Coupled CH₃ and CD₃ tops in N-methylacetamide

In N-methylacetamide (SMILES CNC(C)=O), with the dihedral O–C–N–C near 0°, top 1 is a CH₃ on N and top 2 a CD₃ on C. Let φᵢ be top i's angle from the potential's minimum, right-handed about the bond that points out to it. With pᵢ = −i∂/∂φᵢ, yᵢ = 1 − cos 3φᵢ and sᵢ = sin 3φᵢ, the model on the torus is, in cm⁻¹,

H = 5.59p₁² + 2.95p₂² − 0.65p₁p₂ + 17y₁ + 56y₂ − y₁y₂ + 6s₁s₂.

The potential was fitted to MP2/def2-TZVP energies of relaxed structures (rms error 6 cm⁻¹), and the kinetic terms come from the moments of inertia; the rounded numbers define H. Each pᵢ is conserved modulo 3. Let E(σ₁,σ₂) be the lowest level with pᵢ ≡ σᵢ, and bound E(0,0), E(1,0), E(0,1), E(1,1) and E(1,−1) well enough to order them. All claims are about this model, not about experiment.

Bounds, including derived ones and the separated tops' levels, are rounded outwards (lower ones down, upper ones up), unless marked ≈. The percentage comes from the printed numbers.

First separate the tops, using −0.65p₁p₂ ≥ −0.325(p₁² + p₂²), −y₁y₂ ≥ −0.5(y₁² + y₂²) and 6s₁s₂ ≥ −3(s₁² + s₂²), with y² = 2y − s². Then H ≥ h₁ + h₂, with h₁ = 5.265p₁² + 16y₁ − 2.5s₁² and h₂ = 2.625p₂² + 55y₂ − 2.5s₂². Plane waves with a bounded tail give their two lowest levels from below: h₁ has 12.213 and 61.063 for σ = 0, and 16.007 and 38.397 for σ = ±1; h₂ has 23.053 and 67.037 for σ = 0, and 23.113 and 65.727 for σ = ±1. The sum of the two tops' lowest levels bounds a sector's lowest level. The smaller sum with one top excited, β, bounds its next level.

sector | separable bound | β
(0,0) | 35.266 | 79.25
(1,0) | 39.06 | 61.45
(0,1) | 35.326 | 77.94
(1,1) | 39.12 | 61.51
(1,−1) | 39.12 | 61.51

Against the upper bound E(0,0) ≤ 39.3998984 found below, this is 4.13 too low (10% of E(0,0), in 400 ms), whereas the product state closest to the last Ritz vector below gives E(0,0) ≤ 39.51, 0.11 higher. Switching on one coupling at a time (uncertified), −0.65p₁p₂ moves the level by −0.0074 and leaves a slack of 1.5; −y₁y₂ moves the level by −0.17 and leaves a slack of 0.37; 6s₁s₂ moves the level by −0.056 and leaves a slack of 2.4.

In waves with pᵢ = σᵢ + 3kᵢ, the diagonal is the kinetic energy plus 72, and the elements for a step in (p₁, p₂) are −8 for ±(3, 0), −27.5 for ±(0, 3), −1.75 for ±(3, 3) and 1.25 for ±(3, −3). Keep |kᵢ| ≤ M. The Ritz vector's mean and variance, evaluated exactly, go into Temple's inequality with β. In the table it first beats the separable bound at M = 2, where it is 39.4444 − 11.643/(79.25 − 39.4444) ≈ 39.152 for E(0,0). Differences between sectors are taken before the levels' bounds are rounded.

M | E(0,0) | E(1,0) − E(0,0) | E(0,1) − E(0,0) | E(1,1) − E(1,−1) | time
1 | [34.4, 41.5] | [−14, 12] | [−8, 8] | [−21, 22] | –
2 | [39.15, 39.45] | [3.30, 4.26] | [−0.41, 0.44] | [−1.2, 1.3] | 20 ms
3 | [39.3969, 39.4002] | [3.956, 3.968] | [0.083, 0.097] | [−0.034, 0.007] | 30 ms
4 | [39.399886, 39.399900] | [3.9641, 3.9642] | [0.092158, 0.092218] | [−0.01503, −0.01481] | 50 ms
5 | [39.3998983, 39.3998984] | [3.9641, 3.9642] | [0.092202, 0.092203] | [−0.014933, −0.014932] | 80 ms

The sign of E(1,0) − E(0,0) is fixed at M = 2, the sign of E(0,1) − E(0,0) is fixed at M = 3 and the sign of E(1,1) − E(1,−1) is fixed at M = 4. The last row's bounds also put E(1,0) − E(0,1) in [3.8719, 3.8720] and E(1,1) − E(1,0) in [0.080918, 0.080919], so the order in N-methylacetamide is E(0,0) < E(0,1) < E(1,0) < E(1,1) < E(1,−1). The splitting E(1,0) − E(0,0) is 118.84 to 118.85 GHz. For independent tops the splittings would add; here the mean of E(1,±1) departs from that by an amount in [−0.00382, −0.00381]. Alone, and uncertified, −0.65p₁p₂ would make E(1,1) − E(1,−1) equal to −0.014, and 6s₁s₂ to −7.3×10⁻⁷.

Gaps and ratios use the printed bounds unless stated. Intermediate decimals and uncertified values are each rounded from full precision. The conclusions use the row M = 5.